A sum of squares for a Heisenberg magnet on a graph of five sites and five bonds

Site i has spin sᵢ and spin vector Sᵢ (ħ = 1). Enclose the lowest eigenvalue E₀ of
  (a) H = 2S₁·S₂ + 2S₁·S₃ + 2S₂·S₃ + 2S₃·S₄ + S₄·S₅, with all spins 1/2
  (b) H = S₁·S₂ + 2S₁·S₃ + 2S₂·S₃ + 2S₃·S₄ + 2S₄·S₅, with all spins 1/2
  (c) H = 4S₁·S₂ + 4S₁·S₃ + 4S₂·S₃ + S₃·S₄ + 4S₄·S₅, with all spins 1/2

Bounds are rounded outwards (lower ones down, upper ones up). Percentages come from the rounded numbers as printed.

(a) The aim is to write the energy as a constant plus squares A†A, whose means cannot be negative. Write [i j] for 4Sᵢ·Sⱼ. For spins ½, [i j]² = 3 − 2[i j] and [i j][j k] + [j k][i j] = 2[i k]. H is unchanged by the site permutation (1 2). Average the ground state over the group that this generates, and write ≃ between operators that then have equal means. Let K = 4H ≃ 2[1 2] + 4[1 3] + 2[3 4] + [4 5], and take
  A₁ = 7 + 3[3 4] + 8[3 5] + 6[4 5]
    A₁² = 376 + 120[3 4] + 20[3 5] + 60[4 5]
  A₂ = 3 + [1 2] + [1 3] + [2 3]
    A₂² = 18 + 6[1 2] + 6[1 3] + 6[2 3] ≃ 18 + 6[1 2] + 12[1 3]
Let W = A₁² + 20A₂², and compare it with the energy term by term:
operator | coefficient in W | in 60K
[1 2] | 20·6 = 120 | 120
[1 3] | 20·12 = 240 | 240
[3 4] | 120 | 120
[4 5] | 60 | 60
[3 5] | 20 | 0
1 | 376 + 20·18 = 736 | 0
So 60K ≃ W − 736 − 20[3 5]. As ⟨W⟩ ≥ 0 and each bracket is −3 or 1, 4E₀ ≥ (−736 − 20)/60 = −63/5 = −12.6.

For an upper bound, take 3a − b, where a = (1,2)(3,4), b = (1,2)(4,5) are products of singlets (↑↓ − ↓↑)/√2, with the free spin up. Between two of them, Sᵢ·Sⱼ is −3/4 or 3/4 times the overlap if their bonds link i to j in an odd or even number of steps, and otherwise 0. So
  ⟨a|H|a⟩ = (3/4)(−2 − 2) = −3
  ⟨a|b⟩ = −1/2, ⟨a|H|b⟩ = (−3/8)(−2 − 2 − 1) = 15/8
  ⟨b|H|b⟩ = (3/4)(−2 − 1) = −9/4
and ⟨H⟩ = [9·(−3) − 6·(15/8) − 9/4]/[9 − 6·(−1/2) + 1] = −81/26 ≤ −3.1153.

Hence −3.15 ≤ E₀ ≤ −3.1153, a gap of 1.1% of the trial energy's depth below the spectrum's mean (at 0). Numerically (uncertified) E₀ ≈ −3.1160, so the lower bound has 98% of the slack.

(b) Average as before. Let K = 4H ≃ [1 2] + 4[1 3] + 2[3 4] + 2[4 5], and take
  A₁ = 3 + [3 4] + [3 5] + [4 5]
    A₁² = 18 + 6[3 4] + 6[3 5] + 6[4 5]
  A₂ = 9 + 2[1 3] + 2[2 3] + [3 4]
    A₂² = 108 + 28[1 3] + 28[2 3] + 16[3 4] + 8[1 2] + 4[1 4] + 4[2 4] ≃ 108 + 56[1 3] + 16[3 4] + 8[1 2] + 8[1 4]
  A₃ = 7 − 3[3 5] + 2[4 5]
    A₃² = 88 − 60[3 5] + 20[4 5] − 12[3 4]
  A₄ = 3 + [1 2] + [1 3] + [2 3]
    A₄² = 18 + 6[1 2] + 6[1 3] + 6[2 3] ≃ 18 + 6[1 2] + 12[1 3]
Let W = 10A₁² + 2A₂² + A₃² + 4A₄²:
operator | in W | in 40K
[1 2] | 2·8 + 4·6 = 40 | 40
[1 3] | 2·56 + 4·12 = 160 | 160
[3 4] | 10·6 + 2·16 − 12 = 80 | 80
[4 5] | 10·6 + 20 = 80 | 80
[3 5] | 10·6 − 60 = 0 | 0
[1 4] | 2·8 = 16 | 0
1 | 10·18 + 2·108 + 88 + 4·18 = 556 | 0
So 40K ≃ W − 556 − 16[1 4]. Thus 4E₀ ≥ (−556 − 16)/40 = −143/10 = −14.3.

For an upper bound, take 2a + 2b − c, where a = (1,3)(4,5), b = (2,3)(4,5), c = (1,5)(3,4). So
  ⟨a|H|a⟩ = (3/4)(−2 − 2) = −3
  ⟨a|b⟩ = 1/2, ⟨a|H|b⟩ = (3/8)(1 − 2 − 2 − 2) = −15/8
  ⟨a|c⟩ = −1/2, ⟨a|H|c⟩ = (−3/8)(−2 − 2 − 2) = 9/4
  ⟨b|H|b⟩ = (3/4)(−2 − 2) = −3
  ⟨b|c⟩ = −1/4, ⟨b|H|c⟩ = (−3/16)(1 − 2 − 2 − 2 − 2) = 21/16
  ⟨c|H|c⟩ = (3/4)(−2) = −3/2
and ⟨H⟩ = [4·(−3) + 8·(−15/8) − 4·(9/4) + 4·(−3) − 4·(21/16) − 3/2]/[4 + 8·(1/2) − 4·(−1/2) + 4 − 4·(−1/4) + 1] = −219/64 ≤ −3.4218.

Hence −3.575 ≤ E₀ ≤ −3.4218, a gap of 4.5% of the trial energy's depth below the spectrum's mean (at 0). Numerically E₀ ≈ −3.4593, so the lower bound has 76% of the slack.

(c) Average as before. Let K = 4H ≃ 4[1 2] + 8[1 3] + [3 4] + 4[4 5], and take
  A₁ = 3 + [1 2] + [1 3] + [2 3]
    A₁² = 18 + 6[1 2] + 6[1 3] + 6[2 3] ≃ 18 + 6[1 2] + 12[1 3]
  A₂ = 10 + [3 4] + 3[4 5]
    A₂² = 130 + 18[3 4] + 42[4 5] + 6[3 5]
Let W = 12A₁² + A₂²:
operator | in W | in 18K
[1 2] | 12·6 = 72 | 72
[1 3] | 12·12 = 144 | 144
[3 4] | 18 | 18
[4 5] | 42 | 72
[3 5] | 6 | 0
1 | 12·18 + 130 = 346 | 0
So 18K ≃ W − 346 + 30[4 5] − 6[3 5]. Thus 4E₀ ≥ (−346 − 90 − 6)/18 = −221/9 ≥ −24.5556.

For an upper bound, take 5a − b, where a = (1,2)(4,5), b = (1,2)(3,4). So
  ⟨a|H|a⟩ = (3/4)(−4 − 4) = −6
  ⟨a|b⟩ = −1/2, ⟨a|H|b⟩ = (−3/8)(−4 − 1 − 4) = 27/8
  ⟨b|H|b⟩ = (3/4)(−4 − 1) = −15/4
and ⟨H⟩ = [25·(−6) − 10·(27/8) − 15/4]/[25 − 10·(−1/2) + 1] = −375/62 ≤ −6.0483.

Hence −6.1389 ≤ E₀ ≤ −6.0483, a gap of 1.5% of the trial energy's depth below the spectrum's mean (at 0). Numerically E₀ ≈ −6.0528, so the lower bound has 95% of the slack.